Quantum free energy of a curved valley at T = 1/2

With ħ and Boltzmann's constant 1, H = (p_x² + p_y²)/2 + V on the whole plane, and V = (1/2)x² + 2y² + (1/2)(x² − y)². Bound F = −T ln Z, where Z = tr e^(−H/T).

Bounds are rounded outwards (lower ones down, upper ones up), and the gaps between them come from the printed numbers, unless stated otherwise.

Expanded, V = (1/2)x⁴ − x²y + (1/2)x² + (5/2)y².

Take a Gaussian state centred at (0, 2/25) with covariances [8/25, 0; 0, 6/25] in position and [7/8, 0; 0, 9/8] in momentum. By Wick, ⟨x⁴⟩ = 192/625, ⟨x²y⟩ = 16/625, ⟨x²⟩ = 8/25 and ⟨y²⟩ = 154/625, so ⟨H⟩ = 1 + 96/625 − 16/625 + 4/25 + 77/125 = 238/125. The covariances' product has eigenvalues (n + ½)² = 27/100, 7/25, and those Bose occupations give the entropy S = Σ[(n + 1)ln(n + 1) − n ln n] ≈ 0.2295. Any state has ⟨H⟩ − TS ≥ F (Gibbs–Bogoliubov), so F ≤ 1.7893.

Oscillator states |n,m⟩ of frequencies 17/10 and 11/5 about (0, 1/10) have ⟨H⟩ ≈ 0.25952n² + 1.3448n + 2.2364m + 1.8156, whose lowest values are 1.816, 3.420, 4.052, 5.543, 5.656, 6.288. By Peierls's inequality their Boltzmann factors sum to at most Z, so all those with n, m ≤ 17 together give F ≤ 1.7898.

From below, V = (5/6)x² + 2y² − (1/3)y − 1/18 + P with P = (1/2)(x² − y − 1/3)² ≥ 0. Dropping P lowers every level, and leaves a harmonic well with floor −5/72 at (0, 1/12) and ω² = 5/3, 4. The floor plus Σ T ln(2 sinh(ω/2T)), about −0.069444 + 0.606179 + 0.990757, gives F ≥ 1.5274.

Golden–Thompson, tr e^(A+B) ≤ tr e^A e^B, puts F above its classical value: Z ≤ (T/2π) ∫e^(−V/T). The first factor is 0.07958, and interval arithmetic puts the integral at most 1.11641, so F ≥ 1.2104.

Jensen's inequality for paths about their centroid (Feynman–Hibbs) smears V with variance 1/(12T) = 1/6 into (1/2)x⁴ − x²y + x² + (5/2)y² − (1/6)y + 13/24. The same formula then bounds Z from below, with an integral of at least 0.31076, so F ≤ 1.8499.

Another split, picked for its gap in a larger basis, is V = (5/2)x² + 2y² − 2y − 2 + P with P = (1/2)(x² − y − 2)². Now keep P, and let Π project on the harmonic well's states of few quanta. The levels of ΠHΠ bound F from above. Replacing P by the smaller PΠ(ΠPΠ)⁻¹ΠP (Bazley–Fox) bounds it from below, and changes only finitely many harmonic levels, so the rest sum exactly. Gaps are relative to the estimated mean energy above V's minimum, Δ ≈ 1.89.
quanta | states | F ≥ | F ≤ | gap/Δ | time
1 | 3 | 1.664 | 1.897 | 12% | <0.01 s
2 | 6 | 1.764 | 1.783 | 1.0% | <0.01 s
4 | 15 | 1.7695 | 1.7713 | 0.095% | <0.01 s
6 | 28 | 1.769802 | 1.769870 | 0.0036% | 0.01 s
8 | 45 | 1.769808 | 1.769824 | 0.00085% | 0.02 s
12 | 91 | 1.7698104 | 1.7698106 | 1.1×10⁻⁵% | 0.04 s
With 15 states the first levels lie in [1.797, 1.799], [3.35, 3.37], [3.995, 3.999], [5.30, 5.35], [5.53, 5.55], [6.19, 6.23]. With the first split, 45 states would leave an unrounded gap of 0.011% of Δ.

These are the bounds on F over a range of temperatures, with each simple method's parameters chosen anew.
T | harmonic: F ≥ | classical: F ≥ | 91 states | Gaussian: F ≤ | Peierls: F ≤ | Hibbs: F ≤
1 | 1.126 | 1.130 | [1.462, 1.463] | 1.507 | 1.501 | 1.478
1/2 | 1.527 | 1.210 | [1.769, 1.770] | 1.790 | 1.790 | 1.850
1/4 | 1.574 | 0.932 | [1.797, 1.798] | 1.812 | 1.812 | 2.190
1/8 | 1.576 | 0.632 | [1.797, 1.798] | 1.812 | 1.811 | 3.341